Slicing a valley into transverse oscillators

(a) A particle in two dimensions has H = −∇² + V with V = 4x⁴ + 3x³ + (2x² + 1/2)²(y − x/2)² (ħ²/2m = 1). E₀ is its lowest energy. Bound E₀ from below by solving for y at fixed x, and from above by a trial state.
(b) As in (a), with V = 4x⁴ + 4x³ + (2x² + 1/2)²(y − x/2)².

Bounds are rounded outwards (lower ones down, upper ones up). Gaps and percentages come from the rounded numbers as printed.

(a) At fixed x the y oscillator has energy at least 2x² + 1/2. So E₀ is at least the lowest level of a particle on the line, for which now V = 4x⁴ + 3x³ + 2x² + 1/2. For real W(x), integrating ‖ψ′ + Wψ‖² by parts gives H = A†A + U, with A = d/dx + W and U = V + W′ − W². As A†A ≥ 0, E₀ ≥ inf U, and a number lies under U if the difference can be written with no negative term.

With W = ax, U = 4x⁴ + 3x³ + (2 − a²)x² + a + 1/2, and inf U is largest near a = 1.45. For W = 3x/2,
  W′ = 3/2 and W² = 9x²/4
  U = 4x⁴ + 3x³ − x²/4 + 2
  U − 7/4 = 4x⁴ + 3x³ − x²/4 + 1/4 = 4(x² + 3x/8 − 1/8)² + (3/16)(x + 1)² ≥ 0
so E₀ ≥ 7/4 = 1.75.

With W = bx + a, U = 4x⁴ + 3x³ + (2 − b²)x² − 2abx − a² + b + 1/2, and inf U is largest near a = 0.198 and b = 1.84. For W = 2x + 1/4,
  W′ = 2 and W² = 4x² + x + 1/16
  U = 4x⁴ + 3x³ − 2x² − x + 39/16
  U − 2 = 4x⁴ + 3x³ − 2x² − x + 7/16 = (x − 5/12)²[4(x + 19/24)² + 109/8352] + (529/8352)(x + 1/276)² ≥ 0
so E₀ ≥ 2.

Upper bound, in the plane. Under ψ², let x and y − κx/2 be independent Gaussians with variances α and β, and means x₀ and 0. The Gaussian has ⟨H⟩ = 1/(4α) + 1/(4β) + κ²/(16β) + 4x₀⁴ + 3x₀³ + 24x₀²α + 9x₀α + 12α² + β(4x₀⁴ + 24x₀²α + 2x₀² + 12α² + 2α + 1/4) + (1 − κ)²(x₀⁶ + 15x₀⁴α + x₀⁴/2 + 45x₀²α² + 3x₀²α + 15α³ + x₀²/16 + 3α²/2 + α/16), and α = 1/6, β = 1/2, κ = 1/2 and x₀ = −1/8 give E₀ ≤ 3/2 + 1/2 + 1/32 + 625/3072 + 3107/6144 + 355273/9437184 < 2.78.

So 2.00 ≤ E₀ ≤ 2.78, a gap of 28% of the zero-point energy (2.77). Numerically (uncertified) E₀ ≈ 2.638. On the same scale the lower bounds 1.75 and 2.00 miss it by 32% and 23%, and the upper by 5.1%. The problem on the line has its level near 2.479, so slicing causes 25% of the best lower bound's miss.

(b) At fixed x the y oscillator has energy at least 2x² + 1/2. So E₀ is at least the lowest level of a particle on the line, for which now V = 4x⁴ + 4x³ + 2x² + 1/2.

With W = ax, U = 4x⁴ + 4x³ + (2 − a²)x² + a + 1/2, and inf U is largest near a = 1.21. For W = x,
  W′ = 1 and W² = x²
  U = 4x⁴ + 4x³ + x² + 3/2
  U − 3/2 = 4x⁴ + 4x³ + x² = 4x²(x + 1/2)² ≥ 0
so E₀ ≥ 3/2 = 1.5.

With W = bx + a, U = 4x⁴ + 4x³ + (2 − b²)x² − 2abx − a² + b + 1/2, and inf U is largest near a = 0.280 and b = 1.70. For W = 3x/2 + 1/4,
  W′ = 3/2 and W² = 9x²/4 + 3x/4 + 1/16
  U = 4x⁴ + 4x³ − x²/4 − 3x/4 + 31/16
  U − 115/64 = 4x⁴ + 4x³ − x²/4 − 3x/4 + 9/64 = 4(x − 1/4)²(x + 3/4)² + x²/4 ≥ 0
so E₀ ≥ 115/64 > 1.79.

Upper bound, in the plane. The Gaussian has ⟨H⟩ = 1/(4α) + 1/(4β) + κ²/(16β) + 4x₀⁴ + 4x₀³ + 24x₀²α + 12x₀α + 12α² + β(4x₀⁴ + 24x₀²α + 2x₀² + 12α² + 2α + 1/4) + (1 − κ)²(x₀⁶ + 15x₀⁴α + x₀⁴/2 + 45x₀²α² + 3x₀²α + 15α³ + x₀²/16 + 3α²/2 + α/16), and α = 1/5, β = 2/5, κ = 3/5 and x₀ = −1/5 give E₀ ≤ 5/4 + 5/8 + 9/160 + 104/625 + 3521/6250 + 37083/781250 < 2.71.

So 1.79 ≤ E₀ ≤ 2.71, a gap of 31% of the zero-point energy (2.95). Numerically (uncertified) E₀ ≈ 2.531. On the same scale the lower bounds 1.50 and 1.79 miss it by 35% and 25%, and the upper by 6.1%. The problem on the line has its level near 2.361, so slicing causes 23% of the best lower bound's miss.